Replacing the long-range repulsion in a 14-dot piece of the square lattice by a short-range lower bound

The dots, with one orbital each, lie on a square grid:

 1   2
 3   4   5   6   7
     8   9  10  11  12
                13  14

The 18 nearest-neighbour bonds are 1–2, 3–4–5–6–7, 8–9–10–11–12, 13–14, 1–3, 2–4, 4–8, 5–9, 6–10, 7–11, 11–13 and 12–14. The Hamiltonian is H = −t Σ hᵢⱼ + U Σ nᵢ↑nᵢ↓ + Σ Vᵢⱼnᵢnⱼ, where hᵢⱼ = Σσ (c†ᵢσ cⱼσ + h.c.) hops along a bond. Here t = 1 and U = 12, so energies are in units of t. The last sum has each pair of dots once. At r spacings apart, Vᵢⱼ is 6/r rounded to 0.01.

E₀ is the lowest energy of this finite extended Hubbard model with three electrons. How much of the repulsion can a short-range model keep, while staying below it as an operator?

Bounds are rounded outwards (lower ones down, upper ones up), and the uniform repulsion W is rounded down. Errors come from the printed numbers.

Up to one-body terms the repulsion is ½Σᵢⱼ Vᵢⱼnᵢnⱼ, with Vᵢᵢ = U. Some of its rows are:
dot 1: 12.00, 6.00, 6.00, 4.24, 2.68, 1.90, 1.46, 2.68, 2.12, 1.66, 1.34, 1.11, 1.20, 1.03
dot 2: 6.00, 12.00, 4.24, 6.00, 4.24, 2.68, 1.90, 3.00, 2.68, 2.12, 1.66, 1.34, 1.41, 1.20
dot 3: 6.00, 4.24, 12.00, 6.00, 3.00, 2.00, 1.50, 4.24, 2.68, 1.90, 1.46, 1.18, 1.34, 1.11
dot 4: 4.24, 6.00, 6.00, 12.00, 6.00, 3.00, 2.00, 6.00, 4.24, 2.68, 1.90, 1.46, 1.66, 1.34
dot 5: 2.68, 4.24, 3.00, 6.00, 12.00, 6.00, 3.00, 4.24, 6.00, 4.24, 2.68, 1.90, 2.12, 1.66
dot 6: 1.90, 2.68, 2.00, 3.00, 6.00, 12.00, 6.00, 2.68, 4.24, 6.00, 4.24, 2.68, 2.68, 2.12

Put xᵢ = nᵢ − ρᵢ, with ρ = (0.44, 0.18, 0.27, 0.13, 0.17, 0.22, 0.09, 0.09, 0.22, 0.17, 0.13, 0.27, 0.18, 0.44) rounded from the symmetry-averaged density of H's numerical ground state, so that Σxᵢ = 0; all eigenvalues below are on such neutral vectors. If V − W is positive semidefinite on them, dropping ½x·(V − W)x can only lower the energy. This is Onsager's argument, and it leaves the repulsion W and a one-body potential. The simpler model's ground state, tried in the full H, also gives an upper bound. A uniform on-site W can be as large as V's least eigenvalue, 3.330, whose charge pattern is (0.07, −0.08, −0.10, 0.33, −0.40, 0.40, −0.22, −0.22, 0.40, −0.40, 0.33, −0.10, −0.08, 0.07). With W = 3.33, the dropped term's mean in H's numerical ground state is spread over V's eigenvectors as follows.

eigenvalue v | ⟨x²⟩ along it | ½(v − 3.33)⟨x²⟩
3.330 | 0.1738 | 0.000
3.875 | 0.1925 | 0.052
4.336 | 0.2567 | 0.129
4.937 | 0.1840 | 0.148
5.444 | 0.2509 | 0.265
6.424 | 0.1875 | 0.290
7.186 | 0.2474 | 0.477
7.207 | 0.2011 | 0.390
8.920 | 0.1537 | 0.430
9.013 | 0.1702 | 0.484
12.222 | 0.1136 | 0.505
16.305 | 0.0415 | 0.269
25.423 | 0.0280 | 0.309

A small semidefinite program then chooses, for each of three ranges, a W that is positive semidefinite on neutral vectors and makes that mean nearly least, and V − W ⪰ 0 is checked exactly after rounding. The table has one entry of each symmetry class where some W isn't 0.

dot or pair | V | W on-site | W up to one bond | W up to two bonds
1 | 12.00 | 4.48 | 8.55 | 9.23
2 | 12.00 | 4.72 | 6.48 | 7.96
3 | 12.00 | 5.00 | 6.96 | 8.19
4 | 12.00 | 1.68 | 5.36 | 7.64
5 | 12.00 | 3.86 | 5.75 | 8.06
6 | 12.00 | 2.83 | 6.88 | 8.10
7 | 12.00 | 5.20 | 6.11 | 8.63
1–2 | 6.00 | 0 | 2.01 | 2.72
1–3 | 6.00 | 0 | 2.12 | 2.89
2–4 | 6.00 | 0 | 1.00 | 2.04
3–4 | 6.00 | 0 | 0.68 | 2.17
4–5 | 6.00 | 0 | 1.29 | 2.23
4–8 | 6.00 | 0 | 0.73 | 2.29
5–6 | 6.00 | 0 | 1.47 | 2.49
5–9 | 6.00 | 0 | 1.00 | 2.44
6–7 | 6.00 | 0 | 1.81 | 2.85
1–4 | 4.24 | 0 | 0 | 0.93
2–3 | 4.24 | 0 | 0 | 0.65
2–5 | 4.24 | 0 | 0 | 0.85
2–8 | 3.00 | 0 | 0 | −0.25
3–5 | 3.00 | 0 | 0 | −0.03
3–8 | 4.24 | 0 | 0 | 1.10
4–6 | 3.00 | 0 | 0 | 0.05
4–9 | 4.24 | 0 | 0 | 0.91
5–7 | 3.00 | 0 | 0 | 0.30
5–8 | 4.24 | 0 | 0 | 0.93
5–10 | 4.24 | 0 | 0 | 0.95
6–9 | 4.24 | 0 | 0 | 1.05

Each interacting model's energy is certified by Cholesky factorization in every spin sector, in about 0.2 s. The best determinant found gives −0.051, which is 0.112 above the last row's upper bound. Errors are measured from that bound, as shares of this correlation energy.

W | largest eigenvalue of V − W | dropped term's mean in H's state | Σ⟨nᵢ↑nᵢ↓⟩ in the simpler model | E₀ ≥ | E₀ ≤ | lower bound's error
none (Hartree) | 25.42 | 7.413 | 0.23 | −9.873 | 4.321 | 8670%
uniform on-site | 22.09 | 3.748 | 0.05 | −4.842 | 1.670 | 4178%
on-site | 21.52 | 2.995 | 0.07 | −4.208 | 1.786 | 3612%
up to one bond | 15.98 | 1.048 | 0.01 | −1.424 | 0.132 | 1126%
up to two bonds | 10.55 | 0.401 | 0.01 | −0.588 | −0.135 | 379%
all of V | 0.00 | 0.000 | 0.003 | −0.164 | −0.163 | –

A lower bound loses the dropped mean plus whatever the simpler model gains by relaxing: in the row “on-site”, 2.995 + 1.050 = 4.045. Cutting V off in the fluctuations x, while keeping the one-body potential, isn't safe. Taking U alone or U and the bonds' Vᵢⱼ as W leaves least eigenvalues of −8.67 and −7.47 in V − W, and gives energies of about 5.196 and 1.138, both above E₀.